Lowest energy at 4 flux quanta per cell in a rectangular lattice with plane group pg

A spinless charge in the infinite plane has H = (−i∇ − A)² + V, with

V = −0.2 C₁ − 0.3 C₂ − 0.2 C₃
C₁ = cos x
C₂ = sin x cos y
C₃ = cos x sin 2y

The coordinates are the phases bᵢ·r of the cell's reciprocal basis, so ∇² = ∂x² + 0.5∂y², with energies in units of ħ²b₁²/2m. Reciprocal vectors G = (h, j) have integer entries, and |G|² = h² + 0.5j². Lengths are in units of 1/b₁. The field B = curl A is uniform, and B times the cell's area is 2π × 4. Bound the bottom E₀ of the spectrum.

Bounds are rounded outwards (lower ones down, upper ones up) unless marked ≈, and the factors exp(−X/2) and √(1 − exp(−X)) below are rounded up. Percentages come from the printed numbers.

The cell's area is 4π²/√0.5, so B ≈ 0.4501582, and without V the Landau levels are (2n + 1)B. Term by term V ≥ −(0.2×1 + 0.3×1 + 0.2×1) = −0.7, and subdividing the cell proves V ≥ v = −0.46. Hence E₀ ≥ B + v ≥ −0.010. By the diamagnetic inequality, E₀ is also at least its value with no field, which plane waves put above −0.038. To mix the two, let K = (−i∇ − A)² ≥ B and write H = 0.8K + (0.2K + V). The bracket is at least the bottom of −0.2∇² + V, which plane waves put above −0.146. So E₀ ≥ 0.8B − 0.146 ≥ 0.214, better than either.

Let P project on the lowest Landau level. It turns a wave exp(iG·r) into exp(−X/2) times a unitary, with X = |G|²/2B. These are the waves of V and V²:

wave | G² | sum of coefficients' sizes ≤ | X | exp(−X/2) ≤
C₁ | 1 | 1 | 1.1107 | 0.574
C₂ | 1.5 | 1 | 1.666 | 0.435
C₃ | 3 | 1 | 3.3322 | 0.189
C₄ = cos 2y | 2 | 1 | 2.22 | 0.330
C₅ = sin 2y | 2 | 1 | 2.22 | 0.330
C₆ = cos 2x | 4 | 1 | 4.44 | 0.109
C₇ = sin 2x sin y | 4.5 | 1 | 5.00 | 0.083
C₈ = sin 2x cos y | 4.5 | 1 | 5.00 | 0.083
C₉ = cos 2x cos 2y | 6 | 1 | 6.66 | 0.036
C₁₀ = cos 2x sin 2y | 6 | 1 | 6.66 | 0.036
C₁₁ = cos 4y | 8 | 1 | 8.89 | 0.012
C₁₂ = sin 2x sin 3y | 8.5 | 1 | 9.44 | 0.009
C₁₃ = cos 2x cos 4y | 12 | 1 | 13.3 | 0.002

So ‖PVP‖ ≤ 0.2×0.574 + 0.3×0.435 + 0.2×0.189 = 0.2831. Each wave leaks out of the level with amplitude √(1 − exp(−X)), so the squared coupling to higher levels is at most (0.2×0.819 + 0.3×0.901 + 0.2×0.982)² ≤ 0.3976. It's also at most ‖PV²P‖, and
V² = 0.0525 + 0.0225 C₄ + 0.04 C₅ + 0.0075 C₆ + 0.03 C₇ + 0.06 C₈ − 0.0225 C₉ + 0.04 C₁₀ − 0.01 C₁₁ + 0.03 C₁₂ − 0.01 C₁₃
makes that at most 0.0525 + 0.0225×0.33 + 0.04×0.33 + 0.0075×0.109 + 0.03×0.083 + 0.06×0.083 + 0.0225×0.036 + 0.04×0.036 + 0.01×0.012 + 0.03×0.009 + 0.01×0.002 ≤ 0.0841. The two blocks of H are at least B − 0.2831 ≥ 0.1670 and 3B + v ≥ 0.8904. The 2×2 matrix with that diagonal and squared coupling 0.0841 gives E₀ ≥ 0.065, which is no improvement. From above, the level's Gaussian state damps each wave by exp(−X). Centred at (1/6, 1/6)π, where C₁ ≈ 0.87, C₂ ≈ 0.43 and C₃ ≈ 0.75, it gives E₀ ≤ 0.364.

The unitaries for (1, 0) and (0, 1) commute up to exp(±2πi × 1/4), so they reduce to 4×4 clock and shift matrices, times phases exp(iθ₁) and exp(iθ₂). Now let P keep N levels. At each θ, Ritz's method gives an upper bound. Any E < (2N + 1)B + v is a lower one if no eigenvalue falls below it on subtracting [PV²P − (PVP)²]/[(2N + 1)B + v − E] (Schur). The best state's energy is stationary in θ, so a grid of half-spacing δ misses it by at most ½Σ|V(G)|(|h| + |j|)²δ² ≈ 1.60δ², an allowance that the lower bounds include.

N | (2N + 1)B + v | E₀ ≥ | E₀ ≤ | width/(B − E₀) | allowance for θ | time
1 | 0.89 | 0.247 | 0.300 | 32% | 0.00034 | 0.4 s
2 | 1.79 | 0.277 | 0.299 | 13% | 0.00034 | 0.4 s
4 | 3.59 | 0.2846 | 0.2862 | 0.97% | 3.8×10⁻⁵ | 0.6 s
8 | 7.19 | 0.285105 | 0.285169 | 0.039% | 3.8×10⁻⁵ | 0.97 s
20 | 18.00 | 0.285109 | 0.285148 | 0.024% | 3.8×10⁻⁵ | 3.8 s

So 0.285109 ≤ E₀ ≤ 0.285148, and the lattice lowers the energy by between 0.165010 and 0.165050. The lowest level's upper bound alone finds 91% of the proved 0.165010. At other fields:

flux quanta | B | E₀ | B − E₀
0 | 0 | [−0.038, −0.037] | [0.037, 0.038]
2 | 0.2251 | [0.111, 0.112] | [0.113, 0.115]
4 | 0.4501582 | [0.285109, 0.285148] | [0.165010, 0.165050]
8 | 0.9003 | [0.675, 0.677] | [0.223, 0.226]